Heat-bath dynamics of the paths of a 3-state Markov chain

A doubly infinite sequence of the letters a, b, c is a stationary Markov chain, whose transition matrix is [[2,3,1], [4,1,1], [1,4,1]]/6. At rate 1 each site is redrawn given all the others. Bound the generator's gap Δ in equilibrium.

All bounds are rounded outwards (lower ones down, upper ones up). The percentage width comes from the printed bounds, as does the percentage after “at least”, which is rounded down.

Minus the generator is H = Σhᵢ, with projectors hᵢ = 1 − (conditional average over site i). In each context, with a dot for that site, the odds of a:b:c are
4:12:1 in a·a
6:3:4 in a·b
2:3:1 in a·c
8:4:1 in b·a
12:1:4 in b·b
4:1:1 in b·c
2:16:1 in c·a
3:4:4 in c·b
1:4:1 in c·c

Path coupling gives Δ ≥ κ if a one-site difference between two copies always heals faster, by κ, than it spreads. The difference heals at rate 1, and spreads at the total variation by which it shifts a neighbour's law. When the site beyond is a, b, c, that is:
difference | left | right | worst total
a/b | 105/221, 55/221, 100/209 | 88/221, 54/221, 1/3 | 40492/46189
a/c | 7/34, 11/78, 10/57 | 44/323, 27/143, 1/6 | 1919/4862
b/c | 7/26, 11/102, 10/33 | 132/247, 81/187, 1/2 | 6826/8151
So κ = 1 − 40492/46189 = 5697/46189.

On 2 free sites (in parentheses) between fixed ones, the slowest blocks of H are
a(aa,ab,ac,ba,bb,bc,ca,cb,cc)a: eigenvalues 0, 0.532, 1 (×2), 1.47, 2 (×4)
c(aa,ab,ac,ba,bb,bc,ca,cb,cc)a: eigenvalues 0, 0.521, 1 (×2), 1.48, 2 (×4)
c(aa,ab,ac,ba,bb,bc,ca,cb,cc)c: [[1958,−627,−209,−1056,0,0,−66,0,0], [−418,1539,−209,0,−456,0,0,−456,0], [−418,−627,2090,0,0,−836,0,0,−209], [−132,0,0,616,−209,−209,−66,0,0], [0,−342,0,−836,1843,−209,0,−456,0], [0,0,−209,−836,−209,1463,0,0,−209], [−132,0,0,−1056,0,0,2233,−836,−209], [0,−342,0,0,−456,0,−209,1216,−209], [0,0,−209,0,0,−836,−209,−836,2090]]/1254, characteristic polynomial x(x − 1)²(x − 2)⁴(1254x² − 2508x + 989), eigenvalues 0, 0.540, 1 (×2), 1.46, 2 (×4)

A short certificate, checked exactly, is M = {h₁,h₂} + ΣᵢΣ_P aᵢ(P) Pᵢ ≥ 0, where h = ΣP, with one projector P for each context:
context | a₁, a₂ | 1 − Σa
a·a | 0.44, 0.36 | 0.2
a·b | 0.52, 0.28 | 0.2
a·c, c·a, c·c | 0.4, 0.4 | 0.2
b·a | 0.25, 0.55 | 0.2
b·b | 0.35, 0.45 | 0.2
b·c | 0.3, 0.5 | 0.2
c·b | 0.6, 0.2 | 0.2
The anticommutators have total weight 1 at distance 1, as in H², and farther terms commute and have products ≥ 0. So the translates of M add up to at most H² − 0.2H, and Δ ≥ 0.2.

The transfer matrix on a, b, c is [[2,3,1], [4,1,1], [1,4,1]]/6. From (3x + 1)x(x − 1) = 0 its top eigenvalue is 1, with left vector (21, 19, 8) and right (1, 1, 1). So P(aa) = 7/48, P(ab) = 7/32, P(ac) = 7/96, P(ba) = 19/72, P(bb) = 19/288, P(bc) = 19/288, P(ca) = 1/36, P(cb) = 1/9, P(cc) = 1/36.

Upper bounds. A test function Σₓe^(ikx)uₓ gives Δ ≤ f/S, its Dirichlet form over its variance, per site. Below, [w] is 1 where the string w occurs and 0 elsewhere. For u = [b] at k = π, f sums probability × rate × |change|² over one direction of each move that contributes: a(b→a)a 7/48 × 4/17 × 1; a(b→a)b 7/192 × 6/13 × 1; a(b→a)c 7/192 × 1/3 × 1; a(c→b)a 7/576 × 12/17 × 1; a(c→b)b 7/144 × 3/13 × 1; a(c→b)c 7/576 × 1/2 × 1; b(b→a)a 19/432 × 8/13 × 1; b(b→a)b 19/1728 × 12/17 × 1; b(b→a)c 19/1728 × 2/3 × 1; b(c→b)a 19/1728 × 4/13 × 1; b(c→b)b 19/432 × 1/17 × 1; b(c→b)c 19/1728 × 1/6 × 1; c(b→a)a 2/27 × 2/19 × 1; c(b→a)b 1/54 × 3/11 × 1; c(b→a)c 1/54 × 1/6 × 1; c(c→b)a 1/216 × 16/19 × 1; c(c→b)b 1/54 × 4/11 × 1; c(c→b)c 1/216 × 2/3 × 1. S is the Fourier sum of the covariances at all distances, and both come from unrounded values. The best few distinct bounds from each length of string, with k the best multiple of π/2 or π/3 for each u:
u | mean | covariance at distance 0, 1, … | k | S | f | Δ ≤
[a] | 7/16 | 63/256, −35/768, 35/2304 | π | 49/128 | 0.2022 | 0.529
[b] | 19/48 | 551/2304, −209/2304, 209/6912 | π | 589/1152 | 0.169 | 0.331
[a] − [b] | 1/24 | 479/576, −157/576, 157/1728 | π | 475/288 | 0.614 | 0.373
[b] − [c] | 11/48 | 1175/2304, −313/2304, 313/6912 | π | 1057/1152 | 0.39176 | 0.427
[ab] | 7/32 | 175/1024, −49/1024, 77/3072 | π | 175/512 | 0.211 | 0.618
[ba] | 19/72 | 1007/5184, −361/5184, 95/5184 | π | 1007/2592 | 0.22647 | 0.583
[aba] | 7/48 | 287/2304, −49/2304, 7/256 | π | 91/384 | 0.1785 | 0.754
[bab] | 19/144 | 0.115, −361/20736, 551/20736 | π | 0.2327 | 0.1610 | 0.692
Optimizing u on 2, 3, 4, 5 sites (6, 18, 54, 162 parameters, 0.1 s) gives Δ ≤ 0.3297, 0.32718, 0.327140, 0.327138 at k = π.

Lower bounds. Let εₘ be the least nonzero level of m consecutive terms with the worst fixed boundary. Terms more than 1 apart commute, so their products are ≥ 0, and ‖h‖ ≤ 1. Squaring the block and adding its translates, as Knabe did, then gives Δ ≥ (mεₘ − 1)/(m − 1). Gosset and Mozgunov's weights j(m + 1 − j) on the terms give (35/32)(ε₅ − 1/7) at m = 5. More flexibly, a semidefinite program makes Σᵢⱼhᵢhⱼ/(m − |i − j|) − γΣhᵢ/m + Y⊗1 − 1⊗Y ≥ 0 on the block, where Y acts on the excited states of m − 1 terms, within each class of strings that they connect. Over all translates Y cancels and only distant products are missing, so H² ≥ γH and Δ ≥ γ.
m | largest matrix | εₘ ≥ | that boundary | Knabe | Gosset–Mozgunov | unknowns in Y | γ | seconds
2 | 9 | 0.5214 | c…a | 0.0428 | 0.0428 | 27 | 0.298 | 0.03
3 | 27 | 0.4495 | a…a | 0.174 | 0.207 | 324 | 0.3231 | 0.2
4 | 81 | 0.4081 | a…a | 0.2108 | 0.247 | 3159 | 0.327055 | 8
5 | 243 | 0.3847 | a…c | 0.230 | 0.264 | – | not run | 0.4

What mattered at m = 3. Each version of that inequality is limited by a worst block state (uncertified), whose products at distance 0, 1, … add up to about the best γ, in units of its energy. With Y = 0 it has 24, 51, 25% of its energy on successive terms, whereas Y forces equal shares.
version | % of its energy in the leading contexts | products by distance | γ
Y = 0 | a·a: 31, b·a: 21, a·b: 20, a·c: 7, the rest: 21 | 1.000, −0.827, 0.008 | 0.180
no products beyond distance 1 | a·a: 21, b·a: 21, a·b: 16, b·b: 10, the rest: 32 | 1.000, −0.698 | 0.301
full | a·a: 23, b·a: 20, a·b: 18, a·c: 9, the rest: 30 | 1.000, −0.681, 0.004 | 0.3231

So 0.327055 ≤ Δ ≤ 0.327138, a width of 0.025% of the upper bound. The level ε₅ exceeds Δ by at least 17%.